Proving the ground-state spin of a six-site piece of the triangular lattice as the repulsion varies

The sites, with one orbital each, lie on a triangular grid:

   1   2
 3   4   5
   6

The nine nearest-neighbour bonds are 1–2, 3–4–5, 1–3, 1–4, 2–4, 2–5, 3–6 and 4–6. The Hamiltonian is H = −t Σ hᵢⱼ + U Σ nᵢ↑nᵢ↓ + V Σ (nᵢ − 1)(nⱼ − 1), where hᵢⱼ = Σσ (c†ᵢσ cⱼσ + h.c.) hops along a bond. Here t = 1 and V = 2 on the bonds, so energies are in units of t.

E(S) is the finite model's lowest energy with four electrons and total spin S. Which spin is lowest at each point of 8 ≤ U ≤ 24?

Lower bounds are rounded down, intervals where the spin is proved are rounded inwards, and those that contain a crossing outwards. Percentages come from the printed intervals.

The one-electron levels are −3.223, −1, −0.112, 1, 1.527 and 1.809, so four free electrons close a shell below a gap of 0.888. Values on a grid prove nothing in between, but each E is a minimum of functions linear in U, and so is concave. It therefore lies above the chord through any two lower bounds, between their points, and below the straight line ⟨H(U)⟩ of any one trial state, whose slope is that state's number of doubly occupied sites. The lower bounds below come from verified Cholesky factorizations (the numbers of multiplets are 105 for S = 0 and 105 for S = 1; 0.2 s in all), and the lines from the lowest state at each point, rounded upwards.

U | E(0) ≥ | line above E(0) | E(1) ≥ | line above E(1) | other spins ≥
8 | −5.2272 | −7.1178 + 0.2364U | −5.0544 | −6.4885 + 0.1793U | −2.5206
9.8 | −4.8755 | −6.454 + 0.1611U | −4.7812 | −6.0394 + 0.1284U | −2.5206
12 | −4.5846 | −5.8854 + 0.1085U | −4.5440 | −5.6291 + 0.0905U | −2.5206
14 | −4.3985 | −5.5164 + 0.0799U | −4.3865 | −5.3453 + 0.0685U | −2.5206
16 | −4.2587 | −5.2374 + 0.0612U | −4.2655 | −5.1212 + 0.0535U | −2.5206
17.8 | −4.1597 | −5.0392 + 0.0495U | −4.1784 | −4.9571 + 0.0438U | −2.5206
20 | −4.0630 | −4.8449 + 0.0391U | −4.0922 | −4.7926 + 0.0351U | −2.5206
24 | −3.9329 | −4.5827 + 0.0271U | −3.9748 | −4.5651 + 0.0246U | −2.5206

The lines above E(1) from U = 20 and 24 meet at U ≈ 21.667, at a height of −4.0321. The nearest rival chord, under E(0), is at −4.0088 there and clears both ends too, so S = 1 on that whole interval. Between U = 14 and 16, the chord under E(1) minus the line −5.5164 + 0.0799U above E(0) goes from 0.0113 to −0.0275, which gives S = 0 from 14 up to 14.58. Between U = 16 and 14, the chord under E(0) minus the line −5.1212 + 0.0535U above E(1) goes from 0.0065 to −0.0263, which gives S = 1 from 16 down to 15.61. The points were chosen one at a time, each near the middle of a stretch that was still open, skipping any where the two lowest E(S) nearly tie numerically at both ends. Using every interval's chords and the lines from its two ends, they decide this much:

point added | proved | share of the range left open
8 and 24 | S = 0 on (8, 9.01); S = 1 on (23.26, 24) | 89%
16 | S = 0 on (8, 9.24); S = 1 on (15.91, 16.5) and (21.41, 24) | 72%
12 | S = 0 on (8, 9.58) and (9.94, 13.01); S = 1 on (15.77, 16.5) and (21.41, 24) | 50%
20 | S = 0 on (8, 9.58) and (9.94, 13.01); S = 1 on (15.77, 17.42) and (18.01, 24) | 23%
14 | S = 0 on (8, 9.58) and (9.94, 14.58); S = 1 on (15.61, 17.42) and (18.01, 24) | 12%
17.8 | S = 0 on (8, 9.58) and (9.94, 14.58); S = 1 on (15.61, 24) | 8.7%
9.8 | S = 0 on (8, 14.58); S = 1 on (15.61, 24) | 6.4%

The singlet and the triplet cross somewhere in 14.58 ≤ U ≤ 15.61. At U = 16 their lines' slopes are 0.0612 and 0.0535, so raising U favours the triplet.